Temple and Schur bounds for V₅ as a ring of 5 with second-neighbour bonds

All 5 sites are V⁴⁺ (s = 1/2). H = Σ J Sᵢ·Sⱼ over 10 bonds (model values, cm⁻¹):
J = 120 on 2–4, 3–5
J = 60 on 1–3, 1–4, 2–3, 2–5, 4–5
J = 40 on 1–2, 1–5, 3–4
Bound E(S), the lowest energy of total spin S, and find the ground state's spin.

Bounds are rounded outwards (lower ones down, upper ones up), and the terms of Schur's sum are rounded up. Errors and differences come from the printed numbers.

With S(…) summing spins, H is H₀ = 120 S₃·S₅ + 40 S₁·S(3,5) + 120 S₂·S₄ + 60 S(1,3,5)·S(2,4) plus V = −20 S₁·S₂ + 20 S₁·S₃ − 20 S₃·S₄. If S(3,5), S(1,3,5) and S(2,4) have spins a, b and c, H₀ has Kambe's levels ε = 40 a(a+1) − 10 b(b+1) + 30 c(c+1) + 30 S(S+1) − 195. Piece by piece,
  −20 S₁·S₂ ≥ −20×(1/2)×(1/2) = −5
  20 S₁·S₃ ≥ −20×(1/2)×(1/2 + 1) = −15
  −20 S₃·S₄ ≥ −20×(1/2)×(1/2) = −5
So V ≥ −5 − 15 − 5 = −25.

By Weyl, a sector's nth level is at least its nth ε − 25; ρ is this bound for n = 2. Its first Kambe state has ⟨H⟩ = η ≥ E, where each bond of V adds J × projection factors × the dot product of the groups it joins. V's squared elements w to other states follow from 6j symbols, and only nonzero ones are listed. Temple gives E ≥ η − Σw/(ρ − η) if η < ρ. The Schur complement gives E ≥ L if L < ρ and Σ w/(ε − 25 − L) ≤ η − L.

S = 1/2, 5 multiplets: (a, b, c) = (0, 1/2, 0) at ε = −180, (0, 1/2, 1) at −120, (1, 1/2, 0) at −100, (1, 3/2, 1) at −70, …
  η = −180 + 0 + 0 + 0 = −180, and ρ = −145.
  To (0, 1/2, 1) at −120: w = 20²×3/16 = 75
  To (1, 1/2, 0) at −100: w = 20²×3/16 = 75
  To (1, 3/2, 1) at −70: w = 20²×1/8 = 50
  To (1, 1/2, 1) at −40: w = 20²×1/16 = 25
  Temple: E ≥ −180 − 225/35 ≥ −186.43.
  Schur: L = −183.97 works, as 75/38.97 + 75/58.97 + 50/88.97 + 25/118.97 ≤ 1.925 + 1.272 + 0.562 + 0.211 = 3.97 ≤ 3.97.

S = 3/2, 4 multiplets: (a, b, c) = (1, 3/2, 0) at ε = −40, (0, 1/2, 1) at −30, (1, 3/2, 1) at 20, (1, 1/2, 1) at 50.
  η = −40 + 0 + 20×(1/2)×(1/2) + 0 = −35, and ρ = −55.
  To (0, 1/2, 1) at −30: w = 20²×1/16 = 25
  To (1, 1/2, 1) at 50: w = (−2×20 − 20)²×1/48 = 75
  Temple fails, as η ≥ ρ.
  Schur: L = −56.24 works, as 25/1.24 + 75/81.24 ≤ 20.162 + 0.924 = 21.086 ≤ 21.24.

Diagonalization certifies −182.954 ≤ E(1/2) ≤ −182.953. Errors from that upper end, relative to η − E ≈ −180 + 182.953 = 2.953, with Schur and Ritz keeping the lowest Kambe states exactly:
  Weyl: ≥ −205 (747%)
  Temple: ≥ −186.43 (118%)
  1 state: ≥ −183.97 (34%), ≤ −180 (100%)
  2 states: ≥ −183.39 (15%), ≤ −181.05 (64%)
  3 states: ≥ −183.24 (9.7%), ≤ −182.23 (24%)
  4 states: ≥ −182.993 (1.4%), ≤ −182.71 (8.2%)

For other spins Weyl gives E(5/2) ≥ 145 from (1, 3/2, 1). So S = 1/2 is lowest, by between −56.24 + 182.953 = 126.713 and −35 + 182.954 = 147.954 cm⁻¹.